Boundary terms in a cluster bound for the ionic Hubbard model on the sawtooth chain at n = 3/4

Spin-½ electrons move on an infinite one-dimensional lattice with sites A and B in each cell. Each cell's bonds, with the far end's cell offset in brackets, are of two types:
  α (base): A–A(1), with t = 1
  β (teeth): A–B, B–A(1), with t = 0.7
Coordination numbers are 4 for A, and 2 for B.

  H = −Σ_bonds t T_ij + Σ_sites [U d_i + ε n_i],

with T_ij = Σ_σ (c†_iσ c_jσ + h.c.), n_i = n_i↑ + n_i↓ and d_i = n_i↑ n_i↓. Here U = 1; ε = 0.5 on A; ε = −0.5 on B. There are n = 3/4 electrons per site, or 3/2 per cell, and e is the ground-state energy per site.

Take the cluster A0 B0 A1 A2, with sites numbered 1 to 4 in that order. Sites are named by position, so B1 is site B of cell 1. Which equalities between the means of equivalent operators raise its lower bound on e most, starting from equal weights?

Bounds are rounded outwards (lower ones down, upper ones up). Gaps and percentages come from the printed numbers.

Averaging a ground state over the lattice's symmetries keeps its energy and gives equivalent terms equal means. So if a cluster operator h has the same total coefficient, for each type of term, as one cell of H − μ Σ n_i, then 2e − 1.5μ = ⟨h⟩, which is at least the lowest level λ of h over all sectors of particle number and Sᶻ. Each bound has its own best μ, and a cluster's means refer to a mixture of the lowest states of h with the right density. The cluster has the bonds α 13 34, β 12 23. Equal weights give
  h = −0.5(T_13 + T_34) − 0.7(T_12 + T_23) + (1/3)(d_1 + d_3 + d_4) + d_2 + (1/6)(n_1 + n_3 + n_4) − 0.5 n_2 − μ[(1/3)(n_1 + n_3 + n_4) + n_2],
and e ≥ −1.3307 at μ ≈ 0.0007. The largest sector has 36 states. Some of the means that should agree are (uncertified)
  d_1 0.061, d_3 0.094, d_4 0.015;
  n_1 0.551, n_3 0.656, n_4 0.584;
  T_13 0.977, T_34 0.772;
  T_12 1.393, T_23 1.259.

Upper bounds come from trial states. Uncorrelated sites, filled at random so as to minimize just the on-site terms, have energy −0.125. A Hartree–Fock state in a quadrupled cell (local spins up to 0.15, hardly any net spin) gives e ≤ −1.0313. Matrix-product states of bond dimension 16, 40 and 100 give e ≤ −1.0425, −1.0477 and −1.0490. A gap is the distance from a lower bound to −1.0490, relative to the energy −0.125 + 1.0490 = 0.9240 gained over the uncorrelated sites.

If operators F and G are equivalent in the lattice, a multiple of F − G may be added to h, and the best one forces ⟨F⟩ = ⟨G⟩. We write S_i for the spin at i, X_ij = Σ_σ (c†_iσ c_jσ + h.c.) n_i,−σ, Y_ij = Σ_σ (c†_iσ c_jσ + h.c.)(n_i,−σ − n_j,−σ)², S_ij = ½ c†_i σ c_j + h.c. (σ being the Pauli matrices) and R_kij = c†_k↑ c†_k↓ (c_i↓ c_j↑ + c_j↓ c_i↑) + h.c. For the five types of operator whose means disagree most, among simple ones on up to three orbitals, imposing just the most violated relation gives
  n_3 T_12 − n_1 T_23, with mean 0.247: e ≥ −1.3146;
  T_13 − T_34, with mean 0.205: e ≥ −1.3260;
  n_4 T_13 − n_1 T_34, with mean 0.188: e ≥ −1.3244;
  X_31 − X_43, with mean 0.179: e ≥ −1.3181;
  Y_13 − Y_34, with mean 0.162: e ≥ −1.3261.
Each step below makes such trials and keeps the best, reoptimizing all coefficients. An arrow is a translation, and ~ another symmetry.
step | F | G | their sites | ⟨F⟩, ⟨G⟩ before | both after | lower bound | its rise as a share of the starting gap
1 | n_3 T_12 | n_1 T_23 | A1 A0 B0 ~ A0 B0 A1 | 0.620, 0.373 | 0.512 | −1.3146 | 5.7%
2 | X_13 | X_43 | A0 A1 ~ A2 A1 | 0.250, 0.105 | 0.208 | −1.3052 | 3.3%
3 | n_4 T_13 | n_1 T_34 | A2 A0 A1 ~ A0 A1 A2 | 0.635, 0.414 | 0.471 | −1.3009 | 1.5%
4 | n_1 | n_4 | A0 → A2 | 0.613, 0.559 | 0.616 | −1.2990 | 0.7%
5 | d_3 | d_4 | A1 → A2 | 0.085, 0.049 | 0.074 | −1.2966 | 0.9%
6 | T_12 | T_23 | A0 B0 ~ B0 A1 | 1.379, 1.286 | 1.338 | −1.2952 | 0.5%
7 | T_13 | T_34 | A0 A1 → A1 A2 | 0.841, 0.774 | 0.819 | −1.2940 | 0.4%
8 | S_1·S_34 | S_4·S_13 | A0 A1 A2 ~ A2 A0 A1 | 0.033, 0.010 | 0.022 | −1.2927 | 0.5%
9 | d_4 | d_1 | A2 → A0 | 0.078, 0.069 | 0.075 | −1.2924 | 0.1%
10 | S_1·S_2 | S_2·S_3 | A0 B0 ~ B0 A1 | −0.193, −0.198 | −0.195 | −1.2922 | 0.1%
11 | R_413 | R_134 | A2 A0 A1 ~ A0 A1 A2 | −0.022, −0.025 | −0.023 | −1.2922 | 0%

Steps 1, 2, 3, 8, 10 and 11 bring in operators that h did not contain. Rounded to three decimals, the final certificate, at μ = −0.026, adds to h
  0.167(n_3 T_12 − n_1 T_23) − 0.144(X_13 − X_43) + 0.034(n_4 T_13 − n_1 T_34) + 0.071(n_1 − n_4) + 0.612(d_3 − d_4) + 0.135(T_12 − T_23) + 0.136(T_13 − T_34) + 0.183(S_1·S_34 − S_4·S_13) + 0.247(d_4 − d_1) + 0.104(S_1·S_2 − S_2·S_3) + 0.007(R_413 − R_134).
With 0, 1, 2, … electrons the lowest levels are about 0.00, −1.41, −2.545, −2.545, −2.546, −2.16, −1.73, −0.05, 2.10. The proved minimum gives e ≥ [−2.5458 − 0.026 × 1.5]/2 = −1.2924. A separate certificate, not shown, has less rounded coefficients, and its own minimum over all particle numbers gives −1.2922.

Optimizing the weights of H's terms imposes 6 relations and gives −1.2940. Whole families, with P_ij = c†_i↑ c†_i↓ c_j↓ c_j↑ + h.c., add to that:
family | more relations | lower bound | share of that gap closed
+ X_ij | 6 | −1.2932 | 0.3%
+ S_k·S_ij | 2 | −1.2932 | 0.3%
+ n_k T_ij | 2 | −1.2935 | 0.2%
+ R_kij | 2 | −1.2935 | 0.2%
+ n_k S_i·S_j | 2 | −1.2938 | 0.1%
+ P_ij | 2 | −1.2939 | 0.04%
+ the families on up to two orbitals together | 22 | −1.2919 | 0.9%
+ the families on up to three orbitals together | 34 | −1.2918 | 0.9%
The single families' largest mismatches at the optimized weights are X_41 0.016 against X_14 −0.023; S_1·S_34 0.033 against S_4·S_13 0.006; n_4 T_13 0.537 against n_1 T_34 0.505; R_413 −0.007 against R_134 −0.039; n_1 S_3·S_4 −0.036 against n_4 S_1·S_3 −0.045; P_34 0.070 against P_13 0.063.
The families Y_ij, S_i·S_j, d_k S_i·S_j, n_i d_j, d_i d_j, n_i n_j and d_k T_ij, with 18 relations in all, gain next to nothing alone and have no row. The last row took 0.2 s from a warm start, and the eleven chosen relations reach 99% of its gain over their starting point.

The gap 0.2428 of the best bound splits among the terms of H by the difference of their uncertified means:
term | coefficient per site | mean in the bound | in the best trial state | part of the gap
d_i on A | 0.5 | 0.076 | 0.082 | 0.003
n_i on A | 0.25 | 0.609 | 0.630 | 0.005
d_i on B | 0.5 | 0.167 | 0.131 | −0.018
n_i on B | −0.25 | 0.891 | 0.870 | 0.005
T_ij on α bonds | −0.5 | 0.820 | 0.747 | 0.037
T_ij on β bonds | −0.7 | 1.332 | 1.031 | 0.211

Result: −1.2918 ≤ e ≤ −1.0490, a gap of 26%. The lower bound comes from adding the families on up to three orbitals together, by a separate certificate that is not shown. The best mean-field energy found, −1.0313, is too high by 0.0177 to 0.2605.